Casimir bounds for a Heisenberg magnet in a field on an infinite orthogonal-dimer chain

Site i has spin sᵢ and spin vector Sᵢ (ħ = 1). H is the sum of h over all shifts of the site numbers by multiples of 4. Enclose the ground-state energy per cell, e₀, for
  h = S₁·S₂ + S₁·S₃ + S₂·S₃ + S₂·S₄ + S₃·S₄ + S₄·S₅ − 3(S₁ᶻ + S₂ᶻ + S₃ᶻ + S₄ᶻ), with spin 1 on sites 1 and 4; 1/2 on sites 2 and 3

Bounds are rounded outwards (lower ones down, upper ones up). Percentages come from the rounded numbers as printed.

Giving each term its own lowest eigenvalue, e₀ ≥ −63/4. Larger blocks can do better, and the addition of angular momenta solves some of them. Translates of a term count as the same term.

If the spins of two groups of sites add up to p ≥ q, the scalar product of their spin vectors is at least −q(p + 1). Two groups of sites whose spins add up to p and q have, at total spin S, a scalar product of at least [S(S+1) − p(p+1) − q(q+1)]/2. When a block's field μ equals one of its allowed values of S, S(S+1)/2 − μS is least there. Allowing single bonds to take shares of the field, write h as the sum of the left sides in
  S₅·S₄ − (S₄ + S₅)ᶻ ≥ (2 − 2·2)/2 − 1 = −2
  S₁·S₂ − (3/2)(S₁ + S₂)ᶻ ≥ (15/4 − 2 − 3/4)/2 − 9/4 = −7/4
  (2/3)S₁·S₃ ≥ −(2/3)·(1/2)·2 = −2/3
  (1/3)[S₁·S₃ − (3/2)(S₁ + S₃)ᶻ] ≥ (1/3)[(15/4 − 2 − 3/4)/2 − 9/4] = −7/12
  S₂·S₃ − (S₂ + S₃)ᶻ ≥ (2 − 2·(3/4))/2 − 1 = −3/4
  (2/3)S₂·S₄ ≥ −2/3
  (1/3)[S₂·S₄ − (3/2)(S₂ + S₄)ᶻ] ≥ (1/3)[(15/4 − 3/4 − 2)/2 − 9/4] = −7/12
  S₃·S₄ − (3/2)(S₃ + S₄)ᶻ ≥ (15/4 − 3/4 − 2)/2 − 9/4 = −7/4
The shared terms add up: −1 − 1·(3/2) − (1/3)·(3/2) = −3 for S₁ᶻ; −1 − (1/3)·(3/2) − 1·(3/2) = −3 for S₄ᶻ; −1·(3/2) − 1 − (1/3)·(3/2) = −3 for S₂ᶻ; 2/3 + 1/3 = 1 for S₁·S₃, S₂·S₄; −(1/3)·(3/2) − 1 − 1·(3/2) = −3 for S₃ᶻ. So e₀ ≥ −35/4 = −8.75.

Allowing stars (a site with some of its neighbours), write h as the sum of the left sides in
  S₅·S₄ − 2(S₄ + S₅)ᶻ ≥ (6 − 2·2)/2 − 4 = −3
  S₂·S₃ − (S₂ + S₃)ᶻ ≥ −3/4
  S₁·(S₂ + S₃) − (S₁ + S₂ + S₃)ᶻ ≥ −2
  S₄·(S₂ + S₃) − (S₂ + S₃ + S₄)ᶻ ≥ −2
Here −1·2 − 1 = −3 for S₁ᶻ, S₄ᶻ; −1 − 1 − 1 = −3 for S₂ᶻ, S₃ᶻ. So e₀ ≥ −31/4 = −7.75.

Over all pairs of a group with total spin S, Σ Sᵢ·Sⱼ = [S(S+1) − Σ sᵢ(sᵢ+1)]/2. Allowing fully connected groups, write h as the sum of the left sides in
  (3/7)[S₅·S₄ − 2(S₄ + S₅)ᶻ] ≥ (3/7)[(6 − 2·2)/2 − 4] = −9/7
  (5/7)[S₁·(S₂ + S₃) − (S₁ + S₂ + S₃)ᶻ] ≥ (5/7)[(2 − 2·2)/2 − 1] = −10/7
  (2/7)[S₄·(S₂ + S₅) − (3/2)(S₂ + S₄ + S₅)ᶻ] ≥ (2/7)[(15/4 − 2 − 15/4)/2 − 9/4] = −13/14
  (2/7)[S₄·(S₃ + S₅) − (3/2)(S₃ + S₄ + S₅)ᶻ] ≥ −13/14
  (2/7)[S₁·S₂ + S₁·S₃ + S₂·S₃ − 2(S₁ + S₂ + S₃)ᶻ] ≥ (2/7)[(6 − 2 − 2·(3/4))/2 − 4] = −11/14
  (1/7)[S₂·S₃ + S₂·S₄ + S₃·S₄ − (S₂ + S₃ + S₄)ᶻ] ≥ (1/7)[(2 − 2·(3/4) − 2)/2 − 1] = −1/4
  (4/7)[S₂·S₃ + S₂·S₄ + S₃·S₄ − 2(S₂ + S₃ + S₄)ᶻ] ≥ (4/7)[(6 − 2·(3/4) − 2)/2 − 4] = −11/7
Here 3/7 + 2/7 + 2/7 = 1 for S₄·S₅; −(3/7)·2 − 5/7 − (2/7)·(3/2) − (2/7)·(3/2) − (2/7)·2 = −3 for S₁ᶻ; −(3/7)·2 − (2/7)·(3/2) − (2/7)·(3/2) − 1/7 − (4/7)·2 = −3 for S₄ᶻ; 5/7 + 2/7 = 1 for S₁·S₂, S₁·S₃; −5/7 − (2/7)·(3/2) − (2/7)·2 − 1/7 − (4/7)·2 = −3 for S₂ᶻ, S₃ᶻ; 2/7 + 1/7 + 4/7 = 1 for S₂·S₄, S₃·S₄, S₂·S₃. So e₀ ≥ −201/28 ≥ −7.1786.

Allowing bipartite blocks (two groups with every bond between them), write h as the sum of the left sides in
  (1/9)[S₅·S₄ − 2(S₄ + S₅)ᶻ] ≥ (1/9)[(6 − 2·2)/2 − 4] = −1/3
  (1/6)[S₅·(S₄ + S₆) − (3/2)(S₄ + S₅ + S₆)ᶻ] ≥ (1/6)[(15/4 − 2 − 15/4)/2 − 9/4] = −13/24
  (1/6)[S₅·(S₄ + S₇) − (3/2)(S₄ + S₅ + S₇)ᶻ] ≥ −13/24
  (5/18)[S₄·(S₂ + S₅) − (3/2)(S₂ + S₄ + S₅)ᶻ] ≥ (5/18)[(15/4 − 2 − 15/4)/2 − 9/4] = −65/72
  (5/18)[S₄·(S₃ + S₅) − (3/2)(S₃ + S₄ + S₅)ᶻ] ≥ −65/72
  (2/9)[S₁·S₂ + S₁·S₃ + S₂·S₃ − (S₁ + S₂ + S₃)ᶻ] ≥ (2/9)[(2 − 2 − 2·(3/4))/2 − 1] = −7/18
  (1/3)[S₁·S₂ + S₁·S₃ + S₂·S₃ − 2(S₁ + S₂ + S₃)ᶻ] ≥ (1/3)[(6 − 2 − 2·(3/4))/2 − 4] = −11/12
  (4/9)[S₂·S₃ + S₂·S₄ + S₃·S₄ − 2(S₂ + S₃ + S₄)ᶻ] ≥ (4/9)[(6 − 2·(3/4) − 2)/2 − 4] = −11/9
  (5/18)[(S₁ + S₄)·(S₂ + S₃) − 2(S₁ + S₂ + S₃ + S₄)ᶻ] ≥ (5/18)[(6 − 6 − 2)/2 − 4] = −25/18
Here 1/9 + 1/6 + 1/6 + 5/18 + 5/18 = 1 for S₄·S₅; −(1/9)·2 − (1/6)·(3/2) − (1/6)·(3/2) − (5/18)·(3/2) − (5/18)·(3/2) − 2/9 − (1/3)·2 − (5/18)·2 = −3 for S₁ᶻ; −(1/9)·2 − (1/6)·(3/2) − (1/6)·(3/2) − (5/18)·(3/2) − (5/18)·(3/2) − (4/9)·2 − (5/18)·2 = −3 for S₄ᶻ; 1/6 + 2/9 + 1/3 + 5/18 = 1 for S₁·S₂, S₁·S₃; −(1/6)·(3/2) − (5/18)·(3/2) − 2/9 − (1/3)·2 − (4/9)·2 − (5/18)·2 = −3 for S₂ᶻ, S₃ᶻ; 5/18 + 4/9 + 5/18 = 1 for S₂·S₄, S₃·S₄; 2/9 + 1/3 + 4/9 = 1 for S₂·S₃. So e₀ ≥ −257/36 ≥ −7.1389.

For an upper bound, take the state, repeated every four sites, with
  S₂ + S₃ + S₅ (spin 2) and S₄ coupled to spin 2 up, with scalar product −1 and ⟨S₂ᶻ⟩ = ⟨S₃ᶻ⟩ = 5/12, ⟨S₄ᶻ⟩ = 1/3, ⟨S₅ᶻ⟩ = 5/6
In a group of sites at its largest spin p, Sᵢ acts as sᵢ/p times the group's spin, and an inner bond gives sᵢsⱼ. The moments follow from a rule: if spins p and q are coupled to total spin S with Sᶻ = S, the first has the mean z component [S(S+1) + p(p+1) − q(q+1)]/(2S + 2). A bond between separate factors of the state gives ⟨Sᵢᶻ⟩⟨Sⱼᶻ⟩. This gives ⟨h⟩ = (5/6)·(5/12) + (5/6)·(5/12) + 1/4 − 1/4 − 1/4 − 1/2 − 3·2 = −109/18 ≤ −6.0555.

Hence −7.1389 ≤ e₀ ≤ −6.0555, a gap of 18% of the trial energy's depth below the spectrum's mean (at 0). A ring of 8 sites gives −6.495 (uncertified).